Weighted cluster bounds for the t–J model on a chain with four-rings, pentagons and five sites per cell at n = 4/5

Spin-½ electrons move on an infinite one-dimensional lattice with sites A, B, C, D and E in each cell, and the operators c are projected so that no site is doubly occupied. Each cell's bonds, with the far end's cell offset in brackets, are of three types:
  α: A–B, A–E, B–D, D–E
  β: B–C, C–E(1)
  γ: B–B(1), E–E(1)
Coordination numbers are 2 for A, C and D, and 5 for B and E.

  H = Σ_bonds [−t T_ij + J(S_i·S_j − (1/4) n_i n_j)],

with T_ij = Σ_σ (c†_iσ c_jσ + h.c.), n_i = n_i↑ + n_i↓ and S_i the spin at i. Here t = −1 and J = 1. There are n = 4/5 electrons per site, or 4 per cell, and e is the ground-state energy per site. How well do clusters of 2 to 10 sites bound e from below?

Bounds are rounded outwards (lower ones down, upper ones up). Unless stated otherwise, gaps and percentages come from the printed numbers.

Single bonds. First write H as a sum of two-site operators h.
  α, 4 per cell (1 = A, 2 = B): h = T_12 + S_1·S_2 − 0.25 n_1 n_2. With N = 0 to 2 electrons the lowest levels are 0, −1 and −1.
  β, 2 per cell (1 = B, 2 = C): the same h as α.
  γ, 2 per cell (1 = B, 2 = B): the same h as α.
The minima add, so e ≥ [4 × (−1) + 2 × (−1) + 2 × (−1)]/5 = −1.6000.

Upper bounds come from trial states. Uncorrelated sites, filled at random, have energy −0.256. A Fermi sea with one fixed spin direction on each site in a quadrupled cell (a net spin of 0.10 per site, densities that differ by up to 0.59 on equivalent sites) gives e ≤ −0.7076. Matrix-product states of bond dimension 16, 40 and 100 give e ≤ −0.9817, −0.9939 and −0.9982. A gap is the distance from a lower bound to −0.9982, relative to the energy −0.256 + 0.9982 = 0.7422 gained over the uncorrelated sites.

Anderson's clusters. Averaging a ground state over the lattice's symmetries keeps its energy and gives equivalent terms equal means. The equivalent sites are A ~ D and B ~ E. So if a cluster operator h has the same total coefficient, for each type of term, as one cell of H − μ Σ n_i, then 5e − 4μ = ⟨h⟩, which is at least the lowest level λ of h over all sectors of particle number and Sᶻ. Each bound has its own best μ, and a cluster's means refer to a mixture of the lowest states of h with the right density. Several clusters (I, II, …) may share h, and then their λ add. In equal sharing, each of them counts once for every symmetric copy that it has per cell. The table gives the lower bound on e when each total is shared equally, and when the shares are optimized. Sites are named by position, so B1 is site B of cell 1.
row | sites | shape | bonds | largest sector | equal weights | optimized | gap | seconds
(a) | A0 B0 C0; B0 C0 B1 | path; path | 1α 1β; 1β 1γ | 6 | −1.5099 | −1.5027 | 68% | <0.1
(b) | A0 C0 E0 E1 | path | 1α 1β 1γ | 12 | −1.4285 | −1.4270 | 58% | <0.1
(c) | A0 B0 C0 B1 | star | 1α 1β 1γ | 12 | −1.3066 | −1.3051 | 41% | <0.1
(d) | A0 B0 C0 E0 E1 | 5-ring | 2α 2β 1γ | 30 | −1.3756 | −1.3725 | 50% | 0.1
(e) | A0 B0 C0 D0 E0 E1 | 4-ring, two 5-rings | 4α 2β 1γ | 90 | −1.2246 | −1.2172 | 30% | 0.1
(f) | B0 C0 A1 B1 C1 D1 E1 | 4-ring, two 5-rings, one dangling site | 4α 3β 1γ | 210 | −1.1722 | −1.1091 | 15% | 0.4
(g) | B0 A1 B1 C1 D1 E1 B2 | 4-ring, three dangling sites | 4α 1β 2γ | 210 | −1.1436 | −1.0525 | 7.3% | 0.2
(h) | B0 C0 A1 B1 C1 D1 E1 E2 | 4-ring, four 5-rings | 4α 4β 2γ | 560 | −1.1304 | −1.0890 | 12% | 0.5
(i) | B0 C0 A1 B1 C1 D1 E1 B2 | 4-ring, two 5-rings, two dangling sites | 4α 3β 2γ | 560 | −1.1071 | −1.0444 | 6.2% | 0.7
(j) | A0 B0 C0 D0 E0 A1 B1 D1 E1 | two 4-rings, four 5-rings | 8α 2β 2γ | 1680 | −1.1227 | −1.0887 | 12% | 0.7
(k) | B0 C0 E0 A1 B1 C1 D1 E1 E2 | 4-ring, four 5-rings, one dangling site | 4α 4β 3γ | 1680 | −1.1028 | −1.0376 | 5.3% | 2
(l) | A0 B0 C0 D0 E0 A1 B1 C1 D1 E1 | two 4-rings, four 5-rings, one dangling site | 8α 3β 2γ | 4200 | −1.0923 | −1.0746 | 10% | 4
(m) | B0 C0 E0 A1 B1 C1 D1 E1 B2 E2 | 4-ring, four 5-rings, two dangling sites | 4α 4β 4γ | 4200 | −1.0894 | −1.0265 | 3.8% | 3
With equal weights (d) and (j) each lose to some smaller cluster. Optimized, (g) with 7 sites beats every equal-weight row. At equal size, optimized (g) beats (f), (i) beats (h), (k) beats (j) and (m) beats (l) despite having fewer bonds.

Number the sites as listed, from 1. Row (a) has bonds α 12, β 23 in I and β 12, γ 13 in II. Its optimized weights, at μ = 0.855, round to
  h on I = 4 T_12 + 1.424 T_23 + 4 S_1·S_2 + 1.584 S_2·S_3 − n_1 n_2 − 0.295 n_2 n_3 − 1.71 n_1 − 0.878 n_2 − 0.642 n_3.
  h on II = 0.576 T_12 + 2 T_13 + 0.416 S_1·S_2 + 2 S_1·S_3 − 0.205 n_1 n_2 − 0.5 n_1 n_3 − 0.538 n_1 − 0.294 n_3 − 0.213 n_2.
With 0, 1, 2, … electrons the lowest levels are about 0.00, −5.51, −7.666, −7.665 on I; 0.00, −2.50, −3.268, −3.268 on II. The proved minima give e ≥ [−7.6656 − 3.2680 + 0.855 × 4]/5 ≥ −1.5028. A separate certificate, not shown, has less rounded coefficients, and its own minima over all particle numbers give −1.5027.

Row (c) has bonds α 12, β 23, γ 24. Its optimized weights, at μ = 0.96, round to
  h = 4 T_12 + 2 T_23 + 2 T_24 + 4 S_1·S_2 + 2 S_2·S_3 + 2 S_2·S_4 − n_1 n_2 − 0.5 n_2 n_3 − 0.5 n_2 n_4 − 1.92 n_1 − 1.15 n_2 − 0.77 n_4 − 0.96 n_3.
The levels are about 0.00, −6.29, −9.55, −10.366, −10.362. The proved minimum gives e ≥ [−10.3660 + 0.96 × 4]/5 = −1.3052. A separate certificate with less rounded coefficients gives −1.3051.

Row (e) has bonds α 12 15 24 45, β 23 36, γ 56. Its optimized weights, at μ = 0.44, round to
  h = 1.69(T_12 + T_24)/2 + 2.31(T_15 + T_45)/2 + 1.34 T_23 + 0.66 T_36 + 2 T_56 + 1.35(S_1·S_2 + S_2·S_4)/2 + 2.65(S_1·S_5 + S_4·S_5)/2 + 0.74 S_2·S_3 + 1.26 S_3·S_6 + 2 S_5·S_6 − 0.19(n_1 n_2 + n_2 n_4)/2 − 0.81(n_1 n_5 + n_4 n_5)/2 − 0.6 n_2 n_3 + 0.1 n_3 n_6 − 0.5 n_5 n_6 − 0.88(n_1 + n_4)/2 − 0.45 n_2 − 0.03 n_5 − 0.4 n_6 − 0.44 n_3.
The levels are about 0.00, −2.96, −5.35, −6.93, −7.846, −7.846, −7.39. The proved minimum gives e ≥ [−7.8461 + 0.44 × 4]/5 ≥ −1.2173. A separate certificate with less rounded coefficients gives −1.2172.

Row (k) has bonds α 45 48 57 78, β 12 28 56 69, γ 15 38 89. In its certificate, at μ = 0.28, h is the sum over rows of the coefficient times the average of the operators.
operators | equal share | mean at equal shares (uncertified) | optimized coefficient, rounded
T_ij on α bonds, total 4:
  T_45, T_57 | 1/2 | −0.43 | 1.2
  T_48, T_78 | 1/2 | −0.37 | 2.8
T_ij on β bonds, total 2:
  T_12 | 1/4 | −0.22 | 0.17
  T_28 | 1/4 | −0.26 | 1.45
  T_56 | 1/4 | −0.29 | 0.29
  T_69 | 1/4 | −0.22 | 0.09
T_ij on γ bonds, total 2:
  T_15 | 1/3 | −0.34 | 0.16
  T_38 | 1/3 | −0.25 | 0.92
  T_89 | 1/3 | −0.31 | 0.92
S_i·S_j on α bonds, total 4:
  S_4·S_5, S_5·S_7 | 1/2 | −0.20 | 0.83
  S_4·S_8, S_7·S_8 | 1/2 | −0.18 | 3.17
n_i n_j on α bonds, total −1:
  n_4 n_5, n_5 n_7 | 1/2 | 0.48 | −0.48
  n_4 n_8, n_7 n_8 | 1/2 | 0.51 | −0.52
S_i·S_j on β bonds, total 2:
  S_1·S_2 | 1/4 | −0.54 | 0.12
  S_2·S_8 | 1/4 | −0.11 | 1.55
  S_5·S_6 | 1/4 | −0.10 | 0.29
  S_6·S_9 | 1/4 | −0.54 | 0.04
n_i n_j on β bonds, total −0.5:
  n_1 n_2 | 1/4 | 0.76 | −0.16
  n_2 n_8 | 1/4 | 0.64 | −0.07
  n_5 n_6 | 1/4 | 0.61 | −0.19
  n_6 n_9 | 1/4 | 0.77 | −0.08
S_i·S_j on γ bonds, total 2:
  S_1·S_5 | 1/3 | −0.12 | 0.16
  S_3·S_8 | 1/3 | −0.16 | 0.91
  S_8·S_9 | 1/3 | −0.13 | 0.93
n_i n_j on γ bonds, total −0.5:
  n_1 n_5 | 1/3 | 0.58 | 0.03
  n_3 n_8 | 1/3 | 0.67 | −0.32
  n_8 n_9 | 1/3 | 0.62 | −0.21
n_i on B and E, total −0.56:
  n_1 | 1/5 | 0.87 | 0.01
  n_3 | 1/5 | 0.94 | 0.11
  n_5 | 1/5 | 0.71 | 0.02
  n_8 | 1/5 | 0.73 | −0.69
  n_9 | 1/5 | 0.88 | −0.01
n_i on C, total −0.28:
  n_2 | 1/2 | 0.90 | −0.35
  n_6 | 1/2 | 0.89 | 0.07
The terms that leave no choice add −0.56(n_4 + n_7)/2.
The levels are about 0.00, −3.30, −5.19, −5.77, −6.16, −6.25, −6.304, −6.309, −6.309, −6.16. The proved minimum gives e ≥ [−6.3088 + 0.28 × 4]/5 ≥ −1.0378. A separate certificate with less rounded coefficients gives −1.0376. Equal weights let ⟨S_5·S_6⟩ exceed ⟨S_6·S_9⟩ by 0.44, and the optimum brings both to about −0.23.

Reweighting (k) gains 0.0652, or 62% of its gap at equal weights. By the unrounded bounds of separate runs, reweighting only S_i·S_j gives 42% of that gain, only n_i gives 19%, only n_i n_j gives 17% and only T_ij gives 5%. Reweighting all but S_i·S_j gives 31%, all but n_i gives 99%, all but n_i n_j gives over 99% and all but T_ij gives 82%.

The gap 0.0394 of (k) splits among the terms of H by the difference of their uncertified means:
term | coefficient per site | mean in the bound | in the best trial state | part of the gap
T_ij on α bonds | 0.8 | −0.2600 | −0.1926 | 0.0539
T_ij on β bonds | 0.4 | −0.4103 | −0.5138 | −0.0414
T_ij on γ bonds | 0.4 | −0.2624 | −0.1861 | 0.0305
S_i·S_j on α bonds | 0.8 | −0.2179 | −0.2666 | −0.0390
n_i n_j on α bonds | −0.2 | 0.6488 | 0.7084 | −0.0119
S_i·S_j on β bonds | 0.4 | −0.2259 | −0.1557 | 0.0281
n_i n_j on β bonds | −0.1 | 0.5336 | 0.4122 | 0.0121
S_i·S_j on γ bonds | 0.4 | −0.1324 | −0.1075 | 0.0100
n_i n_j on γ bonds | −0.1 | 0.5973 | 0.6279 | −0.0031
These approximate parts add up to 0.0392.

Result: −1.0265 ≤ e ≤ −0.9982, a gap of 3.8%. The lower bound comes from row (m), by a separate certificate that is not shown. The best mean-field energy found, −0.7076, is too high by 0.2906 to 0.3189.